Pairing of 7 active electrons in levels of a periodic 4×6 tight-binding lattice: quasi-spin bounds

Above one frozen level, the model keeps five levels at ε = 0, 1, 2, 3, 4 (in model units), with room for 2, 2, 6, 2, 6 time-reversed pairs. Of the 7 electrons, one in level 2 stays unpaired (seniority 1), and its fixed energy 1 is left out. With p_j pairs in level j, and S₊ = Σ S_j₊ creating a pair in any state,
H = 2 p₂ + 4 p₃ + 6 p₄ + 8 p₅ − G S₊S₋, G = 0.1.
Bound the lowest energy E in this sector.

Bounds are rounded outwards (lower ones down, upper ones up), and the terms that go into them to the safe side. Gaps come from the printed numbers, unless stated otherwise.

Blocking leaves Ω = 2, 1, 6, 2, 6 places for 3 pairs. The levels are quasi-spins 1, 1/2, 3, 1, 3, with S_j₊S_j₋ = p_j(Ω_j − p_j + 1). The Fermi sea p = (2, 1, 0, 0, 0) gives E ≤ 2 − 0.1·(2·1 + 1·1) = 1.7. The total quasi-spin is ≤ 17/2, so its Casimir gives S₊S₋ ≤ 3·15 = 45 and E ≥ 2 − 0.1·45 = −2.5. The state φ that attains 45 fills each level to 3/17, and has energy (3/17)·86 − 4.5 ≤ 10.6765.

Schur complement. The state φ draws 3 of 17 places without replacement, so its energy variance is (3·14/16)·[556/17 − (86/17)²] ≤ 18.67475. Orthogonal to φ the quasi-spin is ≤ 15/2, so S₊S₋ ≤ 2·14 and H ≥ 2 − 0.1·28 = −0.8. With φ's energy rounded down, the lower root of (10.67647 − E)(−0.8 − E) = 18.67475 gives E ≥ −2.2453.

Cauchy–Schwarz. With weights w = 0.374, 0.2391, 0.2481, 0.0453, 0.0935 of sum 1, S₊S₋ ≤ Σ S_j₊S_j₋/w_j, so H ≥ Σ f_j(p_j) with convex f_j:
f₁ = −(0.1/0.374) p(3 − p), increments −0.5348, 0
f₂ = 2 p − (0.1/0.2391) p(2 − p), increments 1.5818
f₃ = 4 p − (0.1/0.2481) p(7 − p), increments 1.5816, 2.3877, 3.1939, 4.0000, 4.8061, 5.6123
f₄ = 6 p − (0.1/0.0453) p(3 − p), increments 1.5850, 6.0000
f₅ = 8 p − (0.1/0.0935) p(7 − p), increments 1.5829, 3.7219, 5.8610, 8.0000, 10.1390, 12.2781
The 3 smallest increments end at 1.5816 (next: 1.5818) and give p = (2, 0, 1, 0, 0), so E ≥ −0.53476 + 0 + 1.58162 + 0 + 0 ≥ 1.0468.

Barta. No off-diagonal element of H is positive, so E is at least the least local energy Hψ/ψ of any ψ > 0. With the amplitude Π x_j^p_j on each placement of the 3 pairs, Hψ/ψ = Σ 2ε_j p_j − G[3 + (Σ p_j/x_j)(Σ (Ω_j − p_j) x_j)]. For x = 1, 1, 0.1101, 0.07165, 0.05323, the five lowest of the 28 fillings p and the highest are
(0, 0, 0, 0, 3): 24 − 0.1·(3 + 56.3592·3.96359) ≥ 1.3615
(0, 0, 0, 2, 1): 20 − 0.1·(3 + 46.69987·3.92675) ≥ 1.3621
(2, 1, 0, 0, 0): 2 − 0.1·(3 + 3·1.12328) ≥ 1.3630
(0, 0, 3, 0, 0): 12 − 0.1·(3 + 27.24796·3.79298) ≥ 1.3649
(0, 0, 0, 1, 2): 22 − 0.1·(3 + 51.52954·3.94517) ≥ 1.3707
(0, 1, 0, 0, 2): 18 − 0.1·(3 + 38.5728·3.01682) ≥ 6.0632
So E ≥ 1.3615.

Pair vibrations (RPA). Close the lowest two levels, with three pairs and energy 2. Let b = S_j₋/√Ω_j above and S_j₊/√Ω_j below. Then b†b is at most the number of excitations and [b, b†] ≤ 1, so Bogoliubov's sum of squares for true bosons, if stable, still bounds H from below. The modes solve
2/z + 1/(z − 2) + 6/(4 − z) + 2/(6 − z) + 6/(8 − z) = 1/0.1.
At z = 2.24276 the left side is at most 0.89176 + 4.11930 + 3.41445 + 0.53231 + 1.04217 < 1/0.1, so this chemical potential is stable, and the roots below that are ≤ 0.25484 and 2.24276. Their shifts from the closed levels give the zero-point energy, so E ≥ 2 − (0.25484 − 0) − (2.24276 − 2) ≥ 1.5024.

The projected BCS state (S₁₊ + 0.48 S₂₊ + 0.039 S₃₊ + 0.022 S₄₊ + 0.016 S₅₊)³|blocked⟩/3! has a squared norm of about 0.248, the t³ coefficient of (1 + t)² (1 + 0.2304 t) (1 + 0.001521 t)⁶ (1 + 0.000484 t)² (1 + 0.000256 t)⁶. It has ⟨p⟩ ≈ 1.98, 0.953, 0.0547, 0.00581, 0.00922 and, from unrounded values, Σ 2ε_j⟨p_j⟩ ≤ 2.232464 and ⟨S₊S₋⟩ ≥ 6.833221, so E ≤ 2.232464 − 0.1·6.833221 ≤ 1.54915. Barta's least and greatest local energies Hψ/ψ for a converged ψ > 0 (28 components, 10 ms) give 1.54578 ≤ E ≤ 1.54579, with ⟨p⟩ ≈ 1.98, 0.947, 0.0601, 0.00615, 0.00900. That upper bound is a gain of 0.15421 on the sea, of which this projected state misses 2.2%.

The column G = 0.1 gives the gap from each lower bound above to 1.54579, as a share of that gain. The other two use their own gains, and retuned, unrounded bounds.
method | G = 0.025 | G = 0.1 | G = 0.4 | time
Casimir | 15668% | 2624% | 153% | <1 ms
Schur | 29206% | 2458% | 84% | <1 ms
Cauchy–Schwarz | 1231% | 324% | 42% | 70 ms
Barta | 168% | 120% | 7.1% | 50 ms
bosons | 1.9% | 28% | 47% | 70 ms